Four strictly correlated electrons in a row of two model atoms

On a continuous line, the density ρ is a sum of normalized peaks, with weights 2.75 for exp(−|x|) and 1.25 for exp(−2|x − 4|). Pairs at distance d repel with w = 1/d. V is the least mean repulsion of any plan, a joint distribution of the four positions with density ρ.

Bounds on the repulsion are rounded outwards (lower ones down, upper ones up), but the terms of a sum to the nearest. Gaps come from the printed numbers.

Let N(x) be the mean number to the left of x. For falling, convex w, Seidl's plan is optimal (Colombo, De Pascale and Di Marino): draw t uniformly from (0, 1), and put the electrons where N(x) = t, t + 1, t + 2 and t + 3. It keeps the count in every interval as steady as whole numbers allow. Here the electrons' territories meet at x = −0.32, 0.61 and 3.61.

To bound its energy, cut t into K equal slices. Since w is convex, a pair's mean repulsion in a slice is at least w at its mean distance (Jensen), and at most the chord of w there, drawn across all distances that the positions' ranges allow (w at the least, if they are unbounded). For K = 5, with the chords from unrounded positions:
t | ranges of the positions | mean positions | repulsion ≥ | ≤
0 to 0.2 | −∞ to −1.93, −0.32 to −0.14, 0.61 to 0.91, 3.61 to 3.87 | −2.93, −0.22, 0.75, 3.75 | 0.369 + 0.272 + 0.150 + 1.031 + 0.252 + 0.333 ≥ 2.40 | 2.88
0.2 to 0.4 | −1.93 to −1.23, −0.14 to 0.02, 0.91 to 1.36, 3.87 to 4.04 | −1.54, −0.06, 1.12, 3.96 | 0.676 + 0.376 + 0.182 + 0.847 + 0.249 + 0.352 ≥ 2.68 | 2.82
0.4 to 0.6 | −1.23 to −0.83, 0.02 to 0.18, 1.36 to 2.12, 4.04 to 4.25 | −1.02, 0.10, 1.70, 4.14 | 0.893 + 0.368 + 0.194 + 0.625 + 0.248 + 0.410 ≥ 2.73 | 2.89
0.6 to 0.8 | −0.83 to −0.54, 0.18 to 0.37, 2.12 to 3.13, 4.25 to 4.61 | −0.679, 0.271, 2.659, 4.406 | 1.053 + 0.300 + 0.197 + 0.419 + 0.242 + 0.572 ≥ 2.78 | 3.00
0.8 to 1 | −0.54 to −0.32, 0.37 to 0.61, 3.13 to 3.61, 4.61 to ∞ | −0.43, 0.48, 3.40, 5.14 | 1.099 + 0.261 + 0.180 + 0.342 + 0.215 + 0.575 ≥ 2.67 | 3.25

Averaging over the slices, with the last upper bound standing for V in gap/V:
K | V ≥ | V ≤ | gap/V | time
1 | 2.40 | no bound | – | <0.01 s
2 | 2.59 | 4.59 | 75% | 0.01 s
5 | 2.652 | 2.968 | 12% | 0.02 s
20 | 2.6767 | 2.7047 | 1.0% | 0.07 s
100 | 2.67940 | 2.68182 | 0.090% | 0.3 s
500 | 2.679656 | 2.679937 | 0.010% | 2 s

The dual certificate is the Kantorovich potential u, whose slope at x is the leftward force from the other electrons when one is at x. With u(−∞) = 0, uncertified and from unrounded positions:
x | ρ | N(x) | the others | u′ | u
−4 | 0.025 | 0.025 | −0.3, 0.6, 3.7 | 0.14 | 0.62
−3 | 0.068 | 0.068 | −0.3, 0.7, 3.7 | 0.23 | 0.80
−2 | 0.19 | 0.186 | −0.1, 0.9, 3.9 | 0.44 | 1.11
−1 | 0.51 | 0.506 | 0.1, 1.7, 4.1 | 1.00 | 1.79
0 | 1.4 | 1.375 | −1.3, 1.3, 4.0 | 0.07 | 2.85
1 | 0.51 | 2.246 | −1.7, −0.1, 3.9 | −0.85 | 1.98
2 | 0.21 | 2.575 | −0.9, 0.2, 4.2 | −0.21 | 1.49
3 | 0.24 | 2.766 | −0.6, 0.3, 4.5 | 0.21 | 1.49
4 | 1.3 | 3.350 | −1.4, 0.0, 1.2 | −0.23 | 1.54
5 | 0.18 | 3.906 | −0.4, 0.5, 3.4 | −0.49 | 1.10
6 | 0.026 | 3.985 | −0.3, 0.6, 3.6 | −0.23 | 0.76

Moving the peaks, with their shapes fixed (K = 200):
centres | V ≥ | V ≤
0, 2 | 3.6897 | 3.6909
0, 3 | 3.0353 | 3.0365
0, 6 | 2.33765 | 2.33847
0, 8 | 2.18100 | 2.18180